Weighted cluster bounds for the attractive Hubbard model on the cross-linked ladder at n = 4/3

Spin-½ electrons move on an infinite one-dimensional lattice with sites A and B in each cell. Each cell's bonds, with the far end's cell offset in brackets, are of three types:
  α (legs): A–A(1), B–B(1), with t = 1
  β (rungs): A–B, with t = 0.7
  γ (diagonals): A–B(1), B–A(1), with t = −0.5
Each site has five bonds.

  H = −Σ_bonds t T_ij + Σ_sites U d_i,

with T_ij = Σ_σ (c†_iσ c_jσ + h.c.), n_i = n_i↑ + n_i↓ and d_i = n_i↑ n_i↓. Here U = −8. There are n = 4/3 electrons per site, or 8/3 per cell, and e is the ground-state energy per site. How well do clusters of 2 to 8 sites, and stars, bound e from below?

Bounds are rounded outwards (lower ones down, upper ones up), and levels are rounded down unless marked “about”. Unless stated otherwise, gaps and percentages come from the printed numbers.

Single bonds. Sharing each site's terms equally among its bonds writes H − μ Σ n_i, with μ = −2.8, as a sum of two-site operators h.
  α, 2 per cell: h = −T_12 − 1.6(d_1 + d_2) + 0.56(n_1 + n_2). With N = 0 to 4 electrons the lowest levels are 0, −0.44, 0.32 − 0.4√29 ≥ −1.8341, −0.92 and −0.96.
  β, 1 per cell: h = −0.7 T_12 − 1.6(d_1 + d_2) + 0.56(n_1 + n_2). The levels are 0, −0.14, 0.32 − 0.2√65 ≥ −1.2925, −0.62 and −0.96.
  γ, 2 per cell: h = 0.5 T_12 − 1.6(d_1 + d_2) + 0.56(n_1 + n_2). The levels are 0, 0.06, 0.32 − 0.2√41 ≥ −0.9607, −0.42 and −0.96.
A cell has ⟨Σ n_i⟩ = 8/3, so e ≥ [2 × (−1.8341) − 1.2925 + 2 × (−0.9607) − 2.8 × 8/3]/2 ≥ −7.1744.

Stars. Give each site its own terms, with μ = −3.8, and half of each of its bonds. Its neighbours then enter through a single orbital 2, with hopping ½√(Σt²).
  Σt² = 2 × 1² + 0.7² + 2 × 0.5², so h = −√0.7475 T_12 − 8 d_1 + 3.8 n_1, with lowest levels 0, 1.9 − 0.05√1743 ≥ −0.1875, −0.8946, 1.7 − 0.05√2063 ≥ −0.5711 and −0.4 for N = 0 to 4.
So e ≥ [2 × (−0.8946) − 3.8 × 8/3]/2 ≥ −5.9613.

Upper bounds come from trial states. Uncorrelated sites, filled at random so as to minimize just the on-site terms, have energy −16/3. A BCS state (on-site pair amplitudes up to 0.42) gives e ≤ −5.6818. Matrix-product states of bond dimension 16, 40 and 100 give e ≤ −5.7227, −5.7370 and −5.7386. A gap is the distance from a lower bound to −5.7386, relative to the energy −16/3 + 5.7386 ≈ 0.4053 gained over the uncorrelated sites.

Anderson's clusters. Averaging a ground state over the lattice's symmetries keeps its energy and gives equivalent terms equal means. All sites are equivalent. So if a cluster operator h has the same total coefficient, for each type of term, as one cell of H − μ Σ n_i, then 2e − (8/3)μ = ⟨h⟩, which is at least the lowest level λ of h over all sectors of particle number and Sᶻ. Each bound has its own best μ, and a cluster's means refer to a mixture of the lowest states of h with the right density. The table gives the lower bound on e when each total is shared equally, and when the shares are optimized. Sites are named by position, so B1 is site B of cell 1.
row | sites | shape | bonds | largest sector | equal weights | optimized | gap | seconds
(a) | A0 B0 A1 | triangle | 1α 1β 1γ | 9 | −6.6755 | −6.5024 | 188% | <0.1
(b) | A0 B0 A1 B1 | complete graph | 2α 2β 2γ | 36 | −6.1363 | −6.1363 | 98% | <0.1
(c) | A0 B0 A1 B1 A2 | five triangles | 3α 2β 3γ | 100 | −6.0054 | −5.9315 | 48% | 0.3
(d) | A0 B0 A1 B1 A2 B2 | eight triangles | 4α 3β 4γ | 400 | −5.9202 | −5.8377 | 24% | 0.4
(e) | A0 B0 A1 B1 A2 B2 A3 | nine triangles | 5α 3β 5γ | 1225 | −5.9001 | −5.8134 | 18% | 3
(f) | A0 B0 A1 B1 A2 B2 A3 B3 | twelve triangles | 6α 4β 6γ | 4900 | −5.8594 | −5.7850 | 11% | 5
Optimized, (d) with 6 sites beats every equal-weight row.

Number the sites as listed, from 1. Row (a) has bonds α 13, β 12, γ 23. Its optimized weights, at μ = −2.29, round to
  h = −2 T_13 − 0.7 T_12 + T_23 − 6.62 d_1 − 1.12 d_2 − 8.26 d_3 + 2.06 n_1 − 0.22 n_2 + 2.74 n_3.
With 0, 1, 2, … electrons the lowest levels are about 0.00, −0.53, −4.48, −5.09, −6.898, −6.12, −6.84. The proved minimum gives e ≥ [−6.8981 − 2.29 × 8/3]/2 ≥ −6.5024.

Row (c) has bonds α 13 24 35, β 12 34, γ 14 23 45. Its optimized weights, at μ = −3.93, round to
  h = −0.87 T_13 − 0.36 T_24 − 0.77 T_35 − 0.18 T_12 − 0.52 T_34 + 0.28 T_14 + 0.51 T_23 + 0.21 T_45 − 2.12 d_1 − 1.05 d_2 − 9.62 d_3 − 2.92 d_4 − 0.29 d_5 + 1.05 n_1 + 0.54 n_2 + 4.68 n_3 + 1.53 n_4 + 0.06 n_5.
The levels are about 0.00, −0.12, −1.05, −0.90, −1.29, −1.13, −1.383, −1.20, −1.384, −0.42, −0.28. The proved minimum gives e ≥ [−1.3838 − 3.93 × 8/3]/2 = −5.9319. A separate certificate, not shown, has less rounded coefficients, and its own minimum over all particle numbers gives −5.9315.

Row (d) has bonds α 13 24 35 46, β 12 34 56, γ 14 23 36 45. Its optimized weights, at μ = −3.92, round to
  h = −2(T_13 + T_24 + T_35 + T_46)/4 − 0.13(T_12 + T_56)/2 − 0.57 T_34 + (T_14 + T_23 + T_36 + T_45)/4 − 2.36(d_1 + d_2 + d_5 + d_6)/4 − 13.64(d_3 + d_4)/2 + 1.08(n_1 + n_2 + n_5 + n_6)/4 + 6.76(n_3 + n_4)/2.
The levels are about 0.00, 0.05, −0.61, −0.49, −1.11, −0.97, −1.190, −0.99, −1.222, −1.02, −1.201, −0.44, −0.32. The proved minimum gives e ≥ [−1.2221 − 3.92 × 8/3]/2 ≥ −5.8378. Keeping more decimals of the minimum gives −5.8377.

Row (f) has bonds α 13 24 35 46 57 68, β 12 34 56 78, γ 14 23 36 45 58 67. In its certificate, at μ = −3.91, h is the sum over rows of the coefficient times the average of the operators.
operators | equal share | mean at equal shares (uncertified) | optimized coefficient, rounded
T_ij on α bonds, total −2:
  T_13, T_24, T_57, T_68 | 2/3 | 0.71 | −0.99
  T_35, T_46 | 1/3 | 0.55 | −1.01
T_ij on β bonds, total −0.7:
  T_12, T_78 | 1/2 | 0.45 | −0.05
  T_34, T_56 | 1/2 | 0.43 | −0.65
T_ij on γ bonds, total 1:
  T_14, T_23, T_58, T_67 | 2/3 | −0.38 | 0.48
  T_36, T_45 | 1/3 | −0.21 | 0.52
d_i, total −16:
  d_1, d_2, d_7, d_8 | 1/2 | 0.65 | −0.98
  d_3, d_4, d_5, d_6 | 1/2 | 0.57 | −15.02
n_i, total 7.82:
  n_1, n_2, n_7, n_8 | 1/2 | 1.39 | 0.44
  n_3, n_4, n_5, n_6 | 1/2 | 1.27 | 7.38
The levels are about 0.00, 0.04, −0.47, −0.40, −0.89, −0.82, −1.03, −0.95, −1.111, −1.03, −1.145, −1.04, −1.141, −0.99, −1.02, −0.41, −0.36. The proved minimum gives e ≥ [−1.1446 − 3.91 × 8/3]/2 ≥ −5.7857. A separate certificate with less rounded coefficients gives −5.7850. Equal weights let ⟨T_36⟩ exceed ⟨T_14⟩ by 0.17, and the optimum brings both to about −0.32.

Reweighting (f) gains 0.0744, or 62% of its gap at equal weights. By the unrounded bounds of separate runs, reweighting only T_ij gives 9% of that gain, only d_i gives 3% and only n_i gives 2%. Reweighting all but T_ij gives 16%, all but d_i gives 10% and all but n_i gives 12%.

The gap 0.0464 of (f) splits among the terms of H by the difference of their uncertified means:
term | coefficient per site | mean in the bound | in the best trial state | part of the gap
T_ij on α bonds | −1 | 0.5694 | 0.4890 | 0.080
T_ij on β bonds | −0.35 | 0.4653 | 0.4464 | 0.007
T_ij on γ bonds | 0.5 | −0.3192 | −0.2692 | 0.025
d_i | −8 | 0.6116 | 0.6198 | −0.066

Result: −5.7850 ≤ e ≤ −5.7386, a gap of 11%. The lower bound comes from the separate certificate for row (f). The best mean-field energy found, −5.6818, is too high by 0.0568 to 0.1032.